Rotating before bounding: seven Pauli strings on three qubits

Each site has a spin ½ with Pauli matrices X, Y, Z, and a string is a product of these. Enclose the lowest eigenvalue E₀ of
  (a) H = Y₁ + 3Z₂ + 2X₁Z₂ + 3X₁X₃ − X₂X₃ + 3X₁Y₂X₃ + Z₁X₂Z₃
  (b) H = −2Y₁ + 2Z₂ + 2X₁Z₂ + X₁X₃ + X₂X₃ + X₁Y₂X₃ + Z₁X₂Z₃
  (c) H = Y₁ − Z₂ + X₁Z₂ + X₁X₃ − X₂X₃ − X₁Y₂X₃ + Z₁X₂Z₃

Bounds, including intermediate ones, are rounded outwards (lower ones down, upper ones up). Percentages come from the rounded numbers as printed.

(a) A sum Σ aP of mutually anticommuting strings squares to Σ a², so it is at least −√(Σ a²). Splitting the terms into such groups,
  Y₁ + 3X₁X₃ ≥ −√(1 + 9) = −√10
  3Z₂ − X₂X₃ + 3X₁Y₂X₃ + Z₁X₂Z₃ ≥ −√(9 + 1 + 9 + 1) = −2√5
  2X₁Z₂ ≥ −2
and E₀ ≥ −2 − 2√5 − √10 ≥ −9.6345.

A unitary U = exp(iθG/2) keeps the spectrum but changes this bound, so G and θ can be chosen to improve it. A string P that anticommutes with G becomes U†PU = cP + i·sPG, where c = cos θ and s = sin θ. G = X₂X₃ with c = 0.96, s = −0.28 sends
  3Z₂ → 2.88Z₂ + 0.84Y₂X₃, 2X₁Z₂ → 1.92X₁Z₂ + 0.56X₁Y₂X₃, 3X₁Y₂X₃ → 2.88X₁Y₂X₃ − 0.84X₁Z₂, Z₁X₂Z₃ → 0.96Z₁X₂Z₃ + 0.28Z₁Y₃
and gives H′ = Y₁ + 2.88Z₂ + 0.84Y₂X₃ + 1.08X₁Z₂ + 3.44X₁Y₂X₃ + 3X₁X₃ − X₂X₃ + 0.96Z₁X₂Z₃ + 0.28Z₁Y₃.

Grouping again,
  Y₁ + 3X₁X₃ ≥ −3.163
  2.88Z₂ − X₂X₃ + 3.44X₁Y₂X₃ + 0.96Z₁X₂Z₃ ≥ −4.696
  1.08X₁Z₂ + 0.84Y₂X₃ + 0.28Z₁Y₃ ≥ −1.397
so E₀ ≥ −9.256.

For an upper bound, use the original H and take the state (unnormalized, with Z = 1 on ↑):
  (1 + i)|↑↑↑⟩ − i|↑↑↓⟩ − 4|↑↓↑⟩ + 4|↑↓↓⟩ + i|↓↑↑⟩ + (−1 − i)|↓↑↓⟩ + (−4 + i)|↓↓↑⟩ + (4 − i)|↓↓↓⟩ on sites 1, 2 and 3, with ⟨Y₁⟩ = ⟨Z₁X₂Z₃⟩ = −2/9, ⟨Z₂⟩ = ⟨X₁Z₂⟩ = −5/6, ⟨X₁X₃⟩ = −35/36, ⟨X₂X₃⟩ = 1/6, ⟨X₁Y₂X₃⟩ = −17/36
This gives ⟨H⟩ = −2/9 + 3·(−5/6) + 2·(−5/6) + 3·(−35/36) − 1/6 + 3·(−17/36) − 2/9 = −82/9 ≤ −9.1111.

Hence −9.256 ≤ E₀ ≤ −9.1111, a gap of 1.6% of the trial energy's depth below the spectrum's mean (at 0). Numerically (uncertified) E₀ ≈ −9.1379, so the lower bound has 82% of the slack.

(b) Grouping the terms,
  −2Y₁ + 2X₁Z₂ + X₁Y₂X₃ ≥ −√(4 + 4 + 1) = −3
  2Z₂ + X₂X₃ + Z₁X₂Z₃ ≥ −√(4 + 1 + 1) = −√6
  X₁X₃ ≥ −1
and E₀ ≥ −4 − √6 ≥ −6.4495.

G = Z₁X₃ with c = 0.96, s = −0.28 sends
  −2Y₁ → −1.92Y₁ − 0.56X₁X₃, 2X₁Z₂ → 1.92X₁Z₂ − 0.56Y₁Z₂X₃, X₁X₃ → 0.96X₁X₃ − 0.28Y₁, X₁Y₂X₃ → 0.96X₁Y₂X₃ − 0.28Y₁Y₂, Z₁X₂Z₃ → 0.96Z₁X₂Z₃ + 0.28X₂Y₃
and gives H′ = −2.2Y₁ + 0.4X₁X₃ + 2Z₂ + 1.92X₁Z₂ − 0.56Y₁Z₂X₃ + X₂X₃ + 0.96X₁Y₂X₃ − 0.28Y₁Y₂ + 0.96Z₁X₂Z₃ + 0.28X₂Y₃.

Grouping again,
  −2.2Y₁ + 1.92X₁Z₂ + 0.96X₁Y₂X₃ ≥ −3.074
  2Z₂ + X₂X₃ + 0.96Z₁X₂Z₃ + 0.28X₂Y₃ ≥ −2.45
  −0.28Y₁Y₂ + 0.4X₁X₃ − 0.56Y₁Z₂X₃ ≥ −0.743
so E₀ ≥ −6.267.

For an upper bound, use the original H and take the state:
  −i|↑↑↑⟩ + (−3 + i)|↑↑↓⟩ + 7|↑↓↑⟩ + (−6 + i)|↑↓↓⟩ + 2|↓↑↑⟩ + |↓↑↓⟩ + (6 + 4i)|↓↓↑⟩ + (−6 − 3i)|↓↓↓⟩ on sites 1, 2 and 3, with ⟨Y₁⟩ = 106/199, ⟨Z₂⟩ = −167/199, ⟨X₁Z₂⟩ = −156/199, ⟨X₁X₃⟩ = −160/199, ⟨X₂X₃⟩ = −56/199, ⟨X₁Y₂X₃⟩ = −44/199, ⟨Z₁X₂Z₃⟩ = −74/199
This gives ⟨H⟩ = −2·(106/199) + 2·(−167/199) + 2·(−156/199) − 160/199 − 56/199 − 44/199 − 74/199 = −1192/199 ≤ −5.9899.

Hence −6.267 ≤ E₀ ≤ −5.9899, a gap of 4.6% of the trial energy's depth below the spectrum's mean (at 0). Numerically E₀ ≈ −6.0413, so the lower bound has 81% of the slack.

(c) Grouping the terms,
  Y₁ + X₁Z₂ ≥ −√(1 + 1) = −√2
  −Z₂ − X₂X₃ − X₁Y₂X₃ + Z₁X₂Z₃ ≥ −√(1 + 1 + 1 + 1) = −2
  X₁X₃ ≥ −1
and E₀ ≥ −3 − √2 ≥ −4.4143.

G = X₁Y₂X₃ with c = 0.96, s = −0.28 sends
  Y₁ → 0.96Y₁ − 0.28Z₁Y₂X₃, −Z₂ → −0.96Z₂ + 0.28X₁X₂X₃, X₁Z₂ → 0.96X₁Z₂ − 0.28X₂X₃, −X₂X₃ → −0.96X₂X₃ − 0.28X₁Z₂, Z₁X₂Z₃ → 0.96Z₁X₂Z₃ − 0.28Y₁Z₂Y₃
and gives H′ = 0.96Y₁ − 0.28Z₁Y₂X₃ − 0.96Z₂ + 0.28X₁X₂X₃ + 0.68X₁Z₂ − 1.24X₂X₃ + X₁X₃ − X₁Y₂X₃ + 0.96Z₁X₂Z₃ − 0.28Y₁Z₂Y₃.

Grouping again,
  0.96Y₁ + X₁X₃ − 0.28Z₁Y₂X₃ ≥ −1.415
  −0.96Z₂ − 1.24X₂X₃ − X₁Y₂X₃ + 0.96Z₁X₂Z₃ ≥ −2.094
  0.68X₁Z₂ + 0.28X₁X₂X₃ − 0.28Y₁Z₂Y₃ ≥ −0.787
so E₀ ≥ −4.296.

For an upper bound, use the original H and take the state:
  7|↑↑↑⟩ + 6|↑↑↓⟩ + (−1 − 2i)|↑↓↑⟩ + (4 − i)|↑↓↓⟩ + (−5 − 3i)|↓↑↑⟩ + (−7 − 2i)|↓↑↓⟩ − 4|↓↓↑⟩ + (1 + i)|↓↓↓⟩ on sites 1, 2 and 3, with ⟨Y₁⟩ = −18/53, ⟨Z₂⟩ = 33/53, ⟨X₁Z₂⟩ = −42/53, ⟨X₁X₃⟩ = −49/53, ⟨X₂X₃⟩ = 21/53, ⟨X₁Y₂X₃⟩ = 18/53, ⟨Z₁X₂Z₃⟩ = −30/53
This gives ⟨H⟩ = −18/53 − 33/53 − 42/53 − 49/53 − 21/53 − 18/53 − 30/53 = −211/53 ≤ −3.9811.

Hence −4.296 ≤ E₀ ≤ −3.9811, a gap of 7.9% of the trial energy's depth below the spectrum's mean (at 0). Numerically E₀ ≈ −4.0019, so the lower bound has 93% of the slack.